Closed-form bounds for a C₁₆H₁₂ hydrocarbon with three hexagons in the Hubbard model

The molecule is C₁₆H₁₂, with the SMILES C=C1C=C2C=CC3=CC=CC=C3C2=CC1=C. Its 16 carbons, numbered in that order, have one π orbital each, and the 18 bonds are 1–2–…–16, 2–15, 4–13 and 7–12. The Hamiltonian is H = −t Σ hᵢⱼ + U Σ nᵢ↑nᵢ↓, where hᵢⱼ = Σσ (c†ᵢσ cⱼσ + h.c.) hops along a bond. Here t = 1 and U = 4, so energies are in units of t.

We bracket E₀, the lowest energy of this finite lattice model with 16 π electrons, from the bond graph and its spectrum. Working figures are rounded, while bounds come from interval arithmetic.

Bounds are rounded outwards (lower ones down, upper ones up), and working figures to the nearest. Gaps and percentages come from the printed bounds.

The graph is bipartite, with the eight atoms 1, 3, 5, 7, 9, 11, 13 and 15 on one sublattice and eight on the other, so by Lieb's theorem the ground state has spin 0. Its adjacency matrix A has no zero eigenvalues, and the eigenvalues are ±x, where y = x² solves y⁸ − 18y⁷ + 127y⁶ − 454y⁵ + 887y⁴ − 946y³ + 512y² − 114y + 4 = 0. So x = 2.46465, 2.07787, 1.63427, 1.41421, 1.23541, 0.92468, 0.71637 and 0.20648. Dropping the repulsion gives E₀ ≥ −2Σx ≥ −21.348.

Langer and Mattis's bound splits H − 16 by spin, into two copies of Tσ + Σsᵢ(nᵢσ − ½), where Tσ is one spin's hopping and sᵢ = 2nᵢ,−σ − 1 = ±1 is conserved. With s the diagonal matrix of those signs, each is at least −½tr√(A² + 1 − (As + sA)). Changing sign on one sublattice reverses only the last term, so by concavity it can be dropped:
E₀ ≥ 16 − tr√(A² + 1) ≈ 16 − 2(2.6598 + 2.3060 + 1.9159 + 1.7320 + 1.5894 + 1.3620 + 1.2301 + 1.0211) = −11.6326, and the certified bound is E₀ ≥ −11.633.

Counting closed walks avoids the eigenvalues. From tr A² = 36, Jensen's inequality gives E₀ ≥ 16 − 16√(9/4 + 1) ≥ −12.845. The graph has 18 bonds, 26 two-bond paths, 36 three-bond paths, six three-armed stars and three 6-cycles, so tr A⁴ = 2×18 + 4×26 = 140 and tr A⁶ = 2×18 + 12×26 + 6×36 + 12×6 + 12×3 = 672. The Gauss rule with these moments of y = x² has nodes at the roots of 59y² − 357y + 287, 0.9545 and 5.0964, with weights 10.9955 and 5.0045. It can only overestimate √(y + 1), whose fourth derivative is negative, so E₀ ≥ −11.729, which recovers 92% of the 1.212 that Jensen lost.

For upper bounds, let the two spins fill the negative levels of −A with opposite staggered potentials ±Δ. At Δ = 1.5, with ω = √(x² + Δ²), each eigenvalue ±x contributes −x²/ω to the hopping energy and Δ/ω to the total staggered moment.

x | eigenvalues | ω | x²/ω | Δ/ω
2.46465 | 2 | 2.8852 | 2.1054 | 0.5199
2.07787 | 2 | 2.5627 | 1.6848 | 0.5853
1.63427 | 2 | 2.2183 | 1.2040 | 0.6762
1.41421 | 2 | 2.0616 | 0.9701 | 0.7276
1.23541 | 2 | 1.9433 | 0.7854 | 0.7719
0.92468 | 2 | 1.7621 | 0.4852 | 0.8513
0.71637 | 2 | 1.6623 | 0.3087 | 0.9024
0.20648 | 2 | 1.5141 | 0.0282 | 0.9907

The hopping energy is −15.1436, and the moment per atom is m = 0.75316. Each atom's double occupancy is (1 − mᵢ²)/4, and uneven moments only lower the total, so this spin-density wave's repulsion is at most 16(1 − m²) ≈ 6.9240, and E₀ ≤ −8.219. A self-consistent unrestricted determinant reaches −8.281, with |n↑ − n↓| = 0.88 (1, 16), 0.78 (3, 14), 0.77 (5, 6, 8), 0.76 (9, 10, 11), 0.68 (2, 12, 13, 15) and 0.67 (4, 7) on the atoms in brackets.

A product of singlets puts the six-electron ground state on the hexagons {2, 3, 4, 13, 14, 15} and {7, 8, 9, 10, 11, 12} (at most −3.6687 each) and the two-electron one on 5–6 (2 − √8 = −0.8284), and leaves one electron on each of atoms 1 and 16. The other five bonds average to zero, so E₀ ≤ −8.165.

With the unrestricted determinant, −11.633 ≤ E₀ ≤ −8.281, a gap of 40% of that state's binding energy from separate atoms. Redoing the closed-form constructions at other U, with Δ retuned (to 0, the free determinant, for U ≤ 1), gives:

U | E₀ ≥ | ≤ spin-density wave | ≤ product of singlets | gap to the best of these
0.5 | −19.504 | −19.347 | −16.315 | 0.81%
1 | −17.922 | −17.347 | −14.763 | 3.3%
2 | −15.320 | −13.427 | −12.054 | 14%
8 | −7.560 | −4.389 | −4.568 | 65%
16 | −4.261 | −2.235 | −2.366 | 80%